A spin-5 Bose gas with collision energies 0, 1, 2, 8, 4, 2: bounds for all particle numbers

N bosons of spin f = 5 share one spatial mode, so each has 11 states. With n_F the number of pairs of total spin F = 0, 2, 4, 6, 8, 10,
H = n₂ + 2 n₄ + 8 n₆ + 4 n₈ + 2 n₁₀.
Bound the ground-state energy E_N for every N, and the energy per pair e = lim 2E_N/N².

Bounds are rounded outwards (lower ones down, upper ones up), and the certificate's constant and x_F terms down. Gaps and percentages come from the printed numbers, and pair fractions are rounded to sum to 1.

The energy per pair is linear in the fractions x_F of pairs with each F, and any condensate bounds it from above. In one Zeeman state the x_F are squared Clebsch–Gordan coefficients, and the energies are about 2 for |5⟩, 2.947 for |4⟩, 4.482 for |3⟩, 3.486 for |2⟩, 3.095 for |1⟩ and 2.918 for |0⟩. The lowest has x = (0, 0, 0, 0, 0, 1). Among all superpositions of two Zeeman states, the following have the two lowest interior minima. The state √p |5⟩ + √(1 − p) |−5⟩ has 2 p² + 2 (1 − p)² + (125284/46189) p(1 − p), which is 77510/46189 ≤ 1.6782 at p = 1/2. The state √p |1⟩ + √(1 − p) |−1⟩ has at most 3.09457 p² + 3.09457 (1 − p)² + 3.26084 p(1 − p), which is at most 2.3625 at p = 1/2. A search over all 11 amplitudes finds nothing below the best of these, so e ≤ 1.6782, with x ≈ (0.091, 0.262, 0.126, 0.020, 0.001, 0.500).

For k = 1, …, 10, the rank-k multipole's square, N + 2 Σ R_k(F) n_F with the 6j symbol R_k(F) = 11{5 5 F; 5 5 k}, isn't negative. So G_k = Σ R_k(F) x_F ≥ −1/(N − 1), which tends to 0. Minimizing over the x_F under such conditions bounds e from below. Start from e ≥ 0 at x₀ = 1, and each time impose the violated one that gains most. Only the closest runners-up are named, and bounds come from the unrounded minima.
1. G₃ = (−2730 x₀ − 1232 x₂ + 805 x₄ + 1036 x₆ − 924 x₈ + 900 x₁₀)/2730 is −1 there. Imposing G₃ ≥ 0 gives e ≥ 1.5041, at x₀ = 30/121 and x₁₀ = 91/121. In its place, G₁ (which was −1.0) would give 1.0909, G₉ (which was −1.0) would give 0.8965 and G₅ (which was −1.0) would give 0.8764.
2. G₅ = (−156 x₀ + 22 x₂ + 40 x₄ − 59 x₆ + 66 x₈ + 9 x₁₀)/156 is −9/44 there. Imposing G₅ ≥ 0 gives e ≥ 1.5519, at x₀ ≈ 0.200, x₂ ≈ 0.049 and x₄ ≈ 0.751. In its place, G₇ (which was −0.25) would give 1.5432 and G₉ (which was −0.25) would give 1.5307.
3. G₇ = (−6630 x₀ + 3366 x₂ − 2720 x₄ + 2439 x₆ + 1089 x₈ + 25 x₁₀)/6630 is −0.483 there. Imposing G₇ ≥ 0 gives e ≥ 1.5544, at x₀ ≈ 0.0933, x₂ ≈ 0.2589, x₄ ≈ 0.0979 and x₁₀ ≈ 0.5499. In its place, G₁ (which was −0.74) would give 1.5542.
4. G₈ = (41990 x₀ − 18734 x₂ + 6460 x₄ + 14611 x₆ + 2001 x₈ + 25 x₁₀)/41990 is −0.0068 there. Imposing G₈ ≥ 0 gives e ≥ 1.6005, at x₀ ≈ 0.095, x₂ ≈ 0.243, x₄ ≈ 0.082, x₈ ≈ 0.016 and x₁₀ ≈ 0.564. In its place, G₉ (which was −0.018) would give 1.5572.
5. G₉ = (−16796 x₀ + 1938 x₂ + 7752 x₄ + 2109 x₆ + 134 x₈ + x₁₀)/16796 is −0.029 there. Imposing G₉ ≥ 0 gives e ≥ 1.6717, at x₀ ≈ 0.091, x₂ ≈ 0.263, x₄ ≈ 0.126, x₆ ≈ 0.019 and x₁₀ ≈ 0.501.
All 10 now hold. As Σ x_F = 1,
x₂ + 2 x₄ + 8 x₆ + 4 x₈ + 2 x₁₀ ≥ 1.67171 + 0.90228 G₃ + 6.6963 G₇ + 9.0104 G₈ + 3.0836 G₉ + 1.0798 x₈,
so for every N, 1.67171 N(N − 1) − 19.69258 N ≤ 2E_N ≤ (77510/46189) N(N − 1). This certificate is rounded.

Unrounded, the best condensate has, for k ≤ 8, G₁ = 0, G₂ ≈ 0.58, G₃ = 0, G₄ ≈ 0.15, G₅ = 0, G₆ ≈ 0.017, G₇ = 0, G₈ ≈ 0.00060. With its energy rounded up to 1.6782, the excess of 0.00649 over 1.67171 comes from the certificate's terms (multiplier times value in the unrounded state), led by 9.0104·0.000595 for G₈ (83%) and 1.0798·0.000920 for x₈ (15%). The other 2% is rounding.

Any q of the bosons have at least the q-particle ground energy, so that energy per pair also bounds e. It can be taken for the plain H, or after subtracting the best multiples of the G_k.
q | levels | e ≥, plain | e ≥, with G_k | gap | time
2 | 6 | 0.0000 | 1.6717 | 0.34% | <1 ms
3 | 18 | 1.1564 | 1.6717 | 0.34% | 0.2 s
4 | 55 | 1.1564 | 1.6718 | 0.33% | 0.5 s
6 | 338 | 1.3543 | 1.6722 | 0.31% | 2 s
Gaps are shares of 79/22 − 1.6782, the gain over the mean pair energy. So 1.6722 ≤ e ≤ 1.6782, with the lower bound from the row q = 6, whose own certificate isn't printed. With the energy capped at that upper bound, the linear program proves that the optimal condensate has 0.088 ≤ x₀ and a spin per boson, √(30 G₁), of at most 0.74.

At finite N, the bounds on E_N are:
N | ≥ (same certificate) | ≥ (linear program at this N) | ≤ (diagonalization) | ≤ (condensate)
5 | −32.6 | 11.6 | 13.6 | 16.8
6 | −34.1 | 18.6 | 20.4 | 25.2
8 | −32.0 | 37.3 | 40.4 | 47.0
9 | −28.5 | 49.0 | 53.8 | 60.5
12 | −7.9 | 93.4 | 100.8 | 110.8